LiBe⁶⁺ at a bond length of 10, lowest δ state: bounding the mean distance from the nucleus of charge 4 from both sides by a moment bootstrap

An electron moves around two fixed nuclei on the z axis: A, of charge 4, at z = −5, and B, of charge 3, at z = 5. Its distances are a from A and b from B. E is the lowest level with angular momentum 2 about the z axis. In atomic units, without the constant Coulomb energy between A and B,
  H = −∇²/2 + V, with V = −4/a − 3/b.
Take it as known from a trial state that E ≤ −1.184487. The trial state's other means are not bounds, however. The task is to bound the mean distance from the nucleus of charge 4 in the exact state, without a basis set.

Use the prolate spheroidal coordinates λ = (a + b)/10 and μ = (a − b)/10, and let p = λ² − μ², so that λ ≥ 1, −1 ≤ μ ≤ 1 and V = μ/(5p) − 7λ/(5p). The lowest state is unique and has no nodes beyond those that its symmetry forces, so it is χ times a function of λ and μ, where χ = (x + iy)². As ∇²χ = 0, ∇²(χf) = χΔf, where Δf = ∇²f + 2∇χ·∇f/χ. Then
  |∇λ|² = (λ² − 1)/(25p), |∇μ|² = (1 − μ²)/(25p), ∇λ·∇μ = 0, Δλ = 6λ/(25p), Δμ = −6μ/(25p).
The quantity to bound is the mean of O = 5λ + 5μ. In the trial state, which comes from a large variational calculation, this mean is about 2.618 (computed).

Let ψ be the lowest state, ⟨X⟩ the mean of X with weight |ψ|², and g = ∇ ln(ψ/χ). For any function f, ⟨f(H − E)⟩ = 0, which after integrating by parts reads
  ⟨f|g|²/2 + f(V − E) − Δf/4⟩ = 0.
For any vector field Y, integrating by parts gives
  ⟨Y·g + div Y/2⟩ = 0,
where div includes the weight |χ|², so that div(h∇v) = ∇h·∇v + hΔv. Here Y and ∇f must stay bounded near the charges, have no jumps, and grow at most like a power, so that no boundary term is left. The bootstrap keeps a few of these identities, forgets that they come from a wave function, and allows any probability distribution of the configuration and of g that satisfies them. The bound is the most extreme mean of any allowed distribution. An identity that this distribution already satisfies can't improve it alone. One that it violates may not either, if other distributions tie with it. To prove a bound, add the identities with multipliers, so that f and Y become sums. Completing the square in g gives
  ⟨f(V − E) − Δf/4 + div Y/2 − |Y|²/(2f)⟩ ≤ 0, provided that f ≥ 0.
As f ≥ 0, this stays true with E raised to −1.184487. Call the function in these brackets U. Then if O + U ≥ C everywhere, ⟨O⟩ ≥ C, and if O − U ≤ C everywhere, ⟨O⟩ ≤ C. “Proved” means that this was verified rigorously for all configurations by Bernstein subdivision. Proved bounds are rounded outwards. Limits are for ε → 0⁺, and a vanishing probability can still add to a mean that is large there. The distributions are rounded, so they meet even the kept identities only to within about 3% of their terms.

Each round scans a list of 26 simple identities (27 for the upper bound) for single additions, taking each f with its matching Y. It also looks for groups, by adding all the identities up to some degree and, if they gain, dropping the least useful in turn. It sets aside additions that gain too little, are numerically doubtful, or would bring more than 6 new identities or 14 in all. Of the rest it keeps the one with the largest estimate of ln(old gap/new gap)/(n + 1), even if another has a better bound. Here n is the number of identities added, and the gap is to the trial state's mean of O. Any other additions shown are picked afterwards, and only if their bounds are worse and don't nearly tie. The tests on the distributions also come afterwards, and play no part in the choice.

First the lower bound. Start with (1) and (2):
  (1) f = 1: ⟨|g|²⟩/2 + ⟨μ/p⟩/5 − 7⟨λ/p⟩/5 − E = 0.
  (2) Y = ∇λ: ⟨∇λ·g⟩ + 3⟨λ/p⟩/25 = 0.
With f = 0.03 and Y = 0.8∇λ, ⟨O⟩ ≥ 0.3 is proved.

Round 1. Some of the candidate identities:
  (3) Y = μ∇μ: ⟨μ∇μ·g⟩ + ⟨1/p⟩/50 − 7⟨μ²/p⟩/50 = 0.
  (4) Y = ∇μ: ⟨∇μ·g⟩ − 3⟨μ/p⟩/25 = 0.
Adding identities to those kept so far would give (computed):
  (3): ⟨O⟩ ≥ 1.72
  (4): ⟨O⟩ ≥ 0.74
Keep (3). With f = 3.2 and Y = 28∇λ − 30μ∇μ, ⟨O⟩ ≥ 1.71 is proved.
The allowed distribution with the smallest ⟨O⟩ is about this one (computed), which no wave function has:
  probability 1 at λ = 1.183, μ = −0.84 (1.7 from A), with g = −8.75∇λ − 7.88∇μ

Round 2. Some of the candidate identities, tested on this distribution with E = −1.184487:
  (5) f = μ: ⟨μ|g|²⟩/2 + 3⟨μ/p⟩/50 − 7⟨λμ/p⟩/5 + ⟨μ²/p⟩/5 − E⟨μ⟩ = 0.
    Here the left side is −1.18 − 0.07 + 2.00 + 0.20 − 0.99 ≈ −0.04.
  (6) Y = μ∇λ: ⟨μ∇λ·g⟩ + 3⟨λμ/p⟩/25 = 0.
    Here the left side is 0.169 − 0.172 ≈ −0.003.
  (7) f = λ: ⟨λ|g|²⟩/2 − 3⟨λ/p⟩/50 − 7⟨λ²/p⟩/5 + ⟨λμ/p⟩/5 − E⟨λ⟩ = 0.
    Here the left side is 1.67 − 0.10 − 2.82 − 0.29 + 1.40 ≈ −0.14.
  (8) Y = λ∇λ: ⟨λ∇λ·g⟩ + 7⟨λ²/p⟩/50 − ⟨1/p⟩/50 = 0.
    Here the left side is −0.238 + 0.282 − 0.029 ≈ 0.015.
  (9) Y = λ∇μ: ⟨λ∇μ·g⟩ − 3⟨λμ/p⟩/25 = 0.
    Here the left side is −0.158 + 0.172 ≈ 0.014.
  (4) as above.
    Here the left side is −0.134 + 0.145 ≈ 0.011.
Adding identities to those kept so far would give (computed):
  (5), (6), (7), (8) and (9): ⟨O⟩ ≥ 2.47
  (6): no gain (meaning under about 1% of what is left to gain)
  (4): ⟨O⟩ ≥ 1.84
  (5) and (6): ⟨O⟩ ≥ 1.83
Keep (5), (6), (7), (8) and (9). Leaving one of them out would give, for example (computed):
  (5), (6), (7) and (9) alone: ⟨O⟩ ≥ 2.25
  (5), (6), (7) and (8) alone: ⟨O⟩ ≥ 1.93
With f = 7.31 + 10.16λ − 16.7μ and Y = (37 + 93λ − 113μ)∇λ + (100λ − 111μ)∇μ, ⟨O⟩ ≥ 2.468 is proved.
The allowed distribution with the smallest ⟨O⟩ is about this one (computed), which no wave function has:
  probability 0.866 at λ = 1.221, μ = −0.73 (2.5 from A), with g = −7.3∇λ − 6.37∇μ
  probability 0.13 at λ = 1.245, μ = −1 (on the axis, 1.2 from A), with g = −7.25∇λ − 6.42∇μ
  probability 0.004 at λ = 1, μ = 0.2 (between A and B, 4.0 from B), with g = −7.6∇λ − 5.51∇μ
  probability 0.031ε at λ = 1/ε + 1, μ = 1 (far away, on the axis, on the side of B), with g = −9.15∇λ − 9.84∇μ

Round 3. Some of the candidate identities, tested on this distribution with E = −1.184487:
  (10) f = λ³: ⟨λ³|g|²⟩/2 + 3⟨λ/p⟩/50 − 6⟨λ³/p⟩/25 − 7⟨λ⁴/p⟩/5 + ⟨λ³μ/p⟩/5 − E⟨λ³⟩ = 0.
    Here the left side tends to +∞.
  (11) Y = λ³∇λ: ⟨λ³∇λ·g⟩ + 9⟨λ⁴/p⟩/50 − 3⟨λ²/p⟩/50 = 0.
    Here the left side tends to −∞.
  (12) Y = λμ∇λ: ⟨λμ∇λ·g⟩ + 7⟨λ²μ/p⟩/50 − ⟨μ/p⟩/50 = 0.
    Here the left side is 0.151 − 0.189 + 0.018 ≈ −0.020.
  (13) Y = μ²∇μ: ⟨μ²∇μ·g⟩ + ⟨μ/p⟩/25 − 4⟨μ³/p⟩/25 = 0.
    Here the left side is −0.0574 − 0.0358 + 0.0941 ≈ 0.0009.
  (4) as above.
    Here the left side is −0.108 + 0.107 ≈ −0.001.
Adding identities to those kept so far would give (computed):
  (10) and (11): ⟨O⟩ ≥ 2.542
  (12): no gain
  (13): no gain
  (4): ⟨O⟩ ≥ 2.501
Keep (10) and (11). With f = 10.29 + 11.73λ − 22.16μ + 0.16λ³ and Y = (42 + 117λ − 154μ + 0.4λ³)∇λ + (120λ − 153μ)∇μ, ⟨O⟩ ≥ 2.537 is proved.
The allowed distribution with the smallest ⟨O⟩ is about this one (computed), which no wave function has:
  probability 0.651 at λ = 1.197, μ = −0.79 (2.0 from A), with g = −7.23∇λ − 6.28∇μ
  probability 0.29 at λ = 1.463, μ = −0.78 (3.4 from A), with g = −7.4∇λ − 6.52∇μ
  probability 0.048 at λ = 1, μ = −0.23 (between A and B, 3.9 from A), with g = −7.14∇λ − 5.69∇μ
  probability 0.011 at λ = 1.05, μ = −1 (on the axis, 0.25 from A), with g = −7.1∇λ − 6.21∇μ

Round 4. Some of the candidate identities, tested on this distribution with E = −1.184487:
  (14) Y = λ²∇μ: ⟨λ²∇μ·g⟩ − 3⟨λ²μ/p⟩/25 = 0.
    Here the left side is −0.161 + 0.163 ≈ 0.002.
  (4) as above.
    Here the left side is −0.106 + 0.108 ≈ 0.002.
  (15) f = λμ: ⟨λμ|g|²⟩/2 + ⟨λμ²/p⟩/5 − 7⟨λ²μ/p⟩/5 − E⟨λμ⟩ = 0.
    Here the left side is −0.93 + 0.18 + 1.90 − 1.15 ≈ 0.00.
  (12) as above.
    Here the left side is 0.171 − 0.190 + 0.018 ≈ −0.001.
  (16) Y = λμ∇μ: ⟨λμ∇μ·g⟩ + ⟨λ/p⟩/50 − 7⟨λμ²/p⟩/50 = 0.
    Here the left side is 0.096 + 0.028 − 0.124 ≈ 0.000.
Adding identities to those kept so far would give (computed):
  (14): ⟨O⟩ ≥ 2.544
  (4), (12), (15) and (16): ⟨O⟩ ≥ 2.596
  (4): ⟨O⟩ ≥ 2.561
Keep (4), (12), (15) and (16). Leaving one of them out would give, for example (computed):
  (4), (12) and (15) alone: ⟨O⟩ ≥ 2.579
  (4), (15) and (16) alone: ⟨O⟩ ≥ 2.584
With f = 36.134 − 6.26λ − 40.11μ + 11λμ + 0.33λ³ and Y = (199.7 + 9λ − 270μ + 76λμ − 1.3λ³)∇λ + (130 + 30λ − 297μ + 90λμ)∇μ, ⟨O⟩ ≥ 2.595 is proved.

Now the upper bound. Start with (1) and (2).
No bound is found with these alone, so the search first adds (3) and (7).
With f = 19.8 + 8λ and Y = 200∇λ − 220μ∇μ, ⟨O⟩ ≤ 4.9 is proved.
The allowed distribution with the largest ⟨O⟩ is about this one (computed), which no wave function has:
  probability 0.69 at λ = 1.19, μ = −0.8 (2.0 from A), with g = −6.82∇λ − 6∇μ
  probability 0.31 at λ = 1.52, μ = 0.74 (3.9 from B), with g = −6.26∇λ + 5.09∇μ

Round 1. Some of the candidate identities, tested on this distribution with E = −1.184487:
  (17) Y = μ²∇λ: ⟨μ²∇λ·g⟩ + 3⟨λμ²/p⟩/25 = 0.
    Here the left side is −0.0962 + 0.0988 ≈ 0.0026.
  (18) f = μ²: ⟨μ²|g|²⟩/2 − ⟨1/p⟩/50 + 7⟨μ²/p⟩/50 − 7⟨λμ²/p⟩/5 + ⟨μ³/p⟩/5 − E⟨μ²⟩ = 0.
    Here the left side is 0.49 − 0.02 + 0.09 − 1.15 − 0.08 + 0.72 ≈ 0.05.
  (9) as above.
    Here the left side is −0.0668 + 0.0778 ≈ 0.0110.
  (4) as above.
    Here the left side is −0.0606 + 0.0697 ≈ 0.0091.
Adding identities to those kept so far would give (computed):
  (17) and (18): ⟨O⟩ ≤ 3.68
  (9): ⟨O⟩ ≤ 4.78
  (4): ⟨O⟩ ≤ 4.76
Keep (17) and (18). Leaving one of them out would give, for example (computed):
  (17) alone: ⟨O⟩ ≤ 4.81
  (18) alone: ⟨O⟩ ≤ 4.68
With f = 25.9 + 4.3λ + 26μ² and Y = (198 + 200μ²)∇λ − 340μ∇μ, ⟨O⟩ ≤ 3.7 is proved.
The allowed distribution with the largest ⟨O⟩ is about this one (computed), which no wave function has:
  probability 0.74 at λ = 1.193, μ = −0.73 (2.3 from A), with g = −6.79∇λ − 5.53∇μ
  probability 0.15 at λ = 1.74, μ = 0.6 (5.7 from B), with g = −6.32∇λ + 4.77∇μ
  probability 0.11 at λ = 1.3, μ = −1 (on the axis, 1.5 from A), with g = −6.92∇λ − 5.91∇μ

Round 2. Some of the candidate identities, tested on this distribution with E = −1.184487:
  (6) as above.
    Here the left side is 0.083 − 0.105 ≈ −0.022.
  (8) as above.
    Here the left side is −0.204 + 0.227 − 0.021 ≈ 0.002.
  (9) as above.
    Here the left side is −0.091 + 0.105 ≈ 0.014.
  (5) as above.
    Here the left side is −0.45 − 0.04 + 1.22 + 0.12 − 0.66 ≈ 0.19.
Adding identities to those kept so far would give (computed):
  (6): ⟨O⟩ ≤ 3.45
  (6), (8) and (9): ⟨O⟩ ≤ 3.01
  (5) and (6): ⟨O⟩ ≤ 3.24
Keep (6), (8) and (9). Leaving one of them out would give, for example (computed):
  (6) and (8) alone: ⟨O⟩ ≤ 3.24
  (6) and (9) alone: ⟨O⟩ ≤ 3.24
With f = 9.1 + 10.3λ + 12μ² and Y = (63.8 + 60λ − 25μ + 70μ²)∇λ + (24λ − 173μ)∇μ, ⟨O⟩ ≤ 3.03 is proved.
The allowed distribution with the largest ⟨O⟩ is left out, because once rounded it would make an addition that gains look useless.

Round 3. Adding identities to those kept so far would give (computed):
  (4): ⟨O⟩ ≤ 3.01
  (14): no gain
  (12): ⟨O⟩ ≤ 2.99
  (13): ⟨O⟩ ≤ 2.87
  (12) and (15): ⟨O⟩ ≤ 2.99
Keep (13). With f = 17.33 + 21.9λ − 2μ² and Y = (112.9 + 150λ − 27μ − 26μ²)∇λ + (110λ − 266μ − 130μ²)∇μ, ⟨O⟩ ≤ 2.89 is proved.
The allowed distribution with the largest ⟨O⟩ is about this one (computed), which no wave function has:
  probability 0.495 at λ = 1.255, μ = −0.73 (2.6 from A), with g = −7.02∇λ − 6.01∇μ
  probability 0.3 at λ = 1.364, μ = −0.72 (3.2 from A), with g = −7.01∇λ − 5.94∇μ
  probability 0.1 at λ = 1.226, μ = −1 (on the axis, 1.1 from A), with g = −7.06∇λ − 6.42∇μ
  probability 0.076 at λ = 1, μ = −0.74 (between A and B, 1.3 from A), with g = −7.04∇λ − 6.18∇μ
  probability 0.015 at λ = 2.5, μ = 1 (on the axis, 7.5 from B), with g = −6.21∇λ + 1.7∇μ
  probability 0.014 at λ = 1, μ = 0.76 (between A and B, 1.2 from B), with g = −5.97∇λ + 4.39∇μ

Round 4. Some of the candidate identities, tested on this distribution with E = −1.184487:
  (5) as above.
    Here the left side is −0.63 − 0.05 + 1.39 + 0.14 − 0.84 ≈ 0.01.
  (19) f = μ³: ⟨μ³|g|²⟩/2 − 3⟨μ/p⟩/50 + 6⟨μ³/p⟩/25 − 7⟨λμ³/p⟩/5 + ⟨μ⁴/p⟩/5 − E⟨μ³⟩ = 0.
    Here the left side is −0.375 + 0.048 − 0.124 + 0.890 + 0.092 − 0.491 ≈ 0.040.
  (20) Y = μ³∇λ: ⟨μ³∇λ·g⟩ + 3⟨λμ³/p⟩/25 = 0.
    Here the left side is 0.0745 − 0.0763 ≈ −0.0018.
  (21) f = λ²: ⟨λ²|g|²⟩/2 + ⟨1/p⟩/50 − 7⟨λ²/p⟩/50 − 7⟨λ³/p⟩/5 + ⟨λ²μ/p⟩/5 − E⟨λ²⟩ = 0.
    Here the left side is 1.46 + 0.02 − 0.24 − 2.97 − 0.25 + 1.98 ≈ 0.00.
  (22) Y = λ²∇λ: ⟨λ²∇λ·g⟩ + 4⟨λ³/p⟩/25 − ⟨λ/p⟩/25 = 0.
    Here the left side is −0.287 + 0.339 − 0.054 ≈ −0.002.
  (4) as above.
    Here the left side is −0.0952 + 0.0963 ≈ 0.0011.
Adding identities to those kept so far would give (computed):
  (5): ⟨O⟩ ≤ 2.841
  (19) and (20): ⟨O⟩ ≤ 2.671
  (21) and (22): no gain
  (4): ⟨O⟩ ≤ 2.859
Keep (19) and (20). Leaving one of them out would give, for example (computed):
  (19) alone: ⟨O⟩ ≤ 2.811
  (20) alone: ⟨O⟩ ≤ 2.867
With f = 10.32 + 20.2λ + 3.45μ² + 10.4μ³ and Y = (62.72 + 134λ − 32μ + 20μ² + 80μ³)∇λ + (100λ − 218.9μ − 150μ²)∇μ, ⟨O⟩ ≤ 2.674 is proved.

Together, 2.595 ≤ ⟨O⟩ ≤ 2.674.